Bounds on the charge dispersion of a superconducting island with Josephson energy −20 cos φ + 15 cos 3φ

A superconducting island has H = 4(n − g)² + V in units of its charging energy e²/2C, with V = −20 cos φ + 15 cos 3φ. The phase φ has period 2π, and n = −i d/dφ counts Cooper pairs, with no cut-off. The offset charge is g. V has local minima of −26.0 at φ ≈ ±0.926; a local minimum of 5.00 at φ = π; a local maximum of −5.00 at φ = 0; local maxima of 26.0 at φ ≈ ±2.22. Bound the charge dispersion, Δ, which is the ground energy at g = ½ minus that at g = 0.

Bounds, including derived ones, are rounded outwards (lower ones down, upper ones up). The relative width of Δ's interval comes from the printed numbers.

Gauging g away makes ψ periodic at g = 0 and antiperiodic at g = ½. Let E₀ be the lowest periodic level, and E₊ and E₋ the lowest even and odd antiperiodic ones, so that Δ = min(E₊, E₋) − E₀. In z = cos φ, V = 60z³ − 65z. Each of these states has the sign of a known function G, so μₜ = ∫zᵗ Gψ dφ are moments of a positive measure (Handy and Bessis). Write (H − E)Gh = GR, with primes for d/dz. Then ∫GRψ = 0 for h = zᵗ is their recursion, and their Hankel minors are nonnegative.
For E₀, with G = 1 and μ₀ = 1:
  R = (4z² − 4)h″ + 4zh′ + (60z³ − 65z − E)h
  60μₜ₊₃ − 65μₜ₊₁ + [4t² − E]μₜ − 4t(t − 1)μₜ₋₂ = 0
  μ₃ = (E + 65μ₁)/60
  μ₄ = (−4μ₁ + Eμ₁ + 65μ₂)/60
  μ₅ = (96 + 13E + 845μ₁ − 192μ₂ + 12Eμ₂)/720
  μ₂μ₄ − μ₃² = (−E² − 130Eμ₁ − 4225μ₁² − 240μ₁μ₂ + 60Eμ₁μ₂ + 3900μ₂²)/3600 ≥ 0
For E₊, with G = cos(φ/2) and μ₀ = 1:
  R = (4z² − 4)h″ + (8z − 4)h′ + (60z³ − 65z + 1 − E)h
  60μₜ₊₃ − 65μₜ₊₁ + [(2t + 1)² − E]μₜ − 4tμₜ₋₁ − 4t(t − 1)μₜ₋₂ = 0
  μ₃ = (−1 + E + 65μ₁)/60
  μ₄ = (4 − 9μ₁ + Eμ₁ + 65μ₂)/60
  μ₅ = (83 + 13E + 941μ₁ − 300μ₂ + 12Eμ₂)/720
  μ₂μ₄ − μ₃² = (−1 + 2E − E² + 130μ₁ − 130Eμ₁ + 240μ₂ − 4225μ₁² − 540μ₁μ₂ + 60Eμ₁μ₂ + 3900μ₂²)/3600 ≥ 0
For E₋, with G = sin(φ/2) and μ₀ = 1:
  R = (4z² − 4)h″ + (8z + 4)h′ + (60z³ − 65z + 1 − E)h
  60μₜ₊₃ − 65μₜ₊₁ + [(2t + 1)² − E]μₜ + 4tμₜ₋₁ − 4t(t − 1)μₜ₋₂ = 0
  μ₃ = (−1 + E + 65μ₁)/60
  μ₄ = (−4 − 9μ₁ + Eμ₁ + 65μ₂)/60
  μ₅ = (83 + 13E + 749μ₁ − 300μ₂ + 12Eμ₂)/720
  μ₂μ₄ − μ₃² = (−1 + 2E − E² + 130μ₁ − 130Eμ₁ − 240μ₂ − 4225μ₁² − 540μ₁μ₂ + 60Eμ₁μ₂ + 3900μ₂²)/3600 ≥ 0

An h with R > 0 contradicts this, and so excludes E. For G = 1 and E = −12,
  h = −z⁵ + 100z⁴ + 60z³ − 80z² − 150z − 40
  h′ = −5z⁴ + 400z³ + 180z² − 160z − 150
  h″ = −20z³ + 1200z² + 360z − 160
  R = −60z⁸ + 6000z⁷ + 3665z⁶ − 11412z⁵ − 5300z⁴ + 5760z³ + 2710z² − 1240z + 160
R is positive for −1 < z < 1, with minimum 13 at z ≈ 0.905. Here h changes sign at z ≈ −0.332. Kept only where h < 0, so that hR < 0, the test function is a trial state of energy below E, so E₀ < −12.
For G = cos(φ/2) and E = −16.5,
  h = −z³ + 0.3z² + 0.7z + 0.56
  h′ = −3z² + 0.6z + 0.7
  h″ = −6z + 0.6
  R = −60z⁶ + 18z⁵ + 107z⁴ − 51.4z³ − 21.05z² + 3.05z + 4.6
R is positive for −1 < z < 1. As h > 0 too, the local energy E + R/h exceeds E, and E₊ > −16.5 (Barta).
The table has the best bounds found as more moments are used, each with an exactly checked h. Diagonalization guides the search for E.

moments up to | E₀ | E₊ | E₋ | Δ | seconds
z⁴ | [−24.7, 0.1] | [−24.7, −1.4] | [−20.1, 26.1] | ≤ 23.3 | 0.09
z⁶ | [−16.6, −5.2] | [−15.8, −9.4] | [−14.7, 7.4] | ≤ 7.2 | 0.1
z⁸ | [−15.6, −12.7] | [−15.2, −13.3] | [−10.7, −9.3] | ≤ 2.3 | 0.1
z¹⁰ | [−14.22, −14.09] | [−14.23, −14.08] | [−9.97, −9.71] | ≤ 0.14 | 0.1
z¹² | [−14.173, −14.143] | [−14.1600, −14.1525] | [−9.848, −9.817] | ≤ 0.0205 | 0.1
z¹⁶ | [−14.157871, −14.157843] | [−14.156912, −14.156880] | [−9.83442, −9.834317] | [0.000931, 0.000991] | 0.2
z²⁰ | [−14.15785706, −14.15785684] | [−14.15689593, −14.156895824] | [−9.834363653, −9.834363621] | [0.000960910, 0.000961236] | 0.4

The last interval for Δ has a width of 3.4×10⁻⁴ times its midpoint. At g = ½ the ground state is even about φ = 0 in this gauge, and the first excitation energy lies in [4.322532171, 4.322532309].

The same method gives Δ as the capacitance is scaled, with V and the unit of energy kept. The factor 3 was not tried, as diagonalization gives too small a Δ there.

factor | Δ
0.5 | [0.0276917, 0.0276980]
1 | [0.000960910, 0.000961236]
2 | [0.000008932, 0.000008944]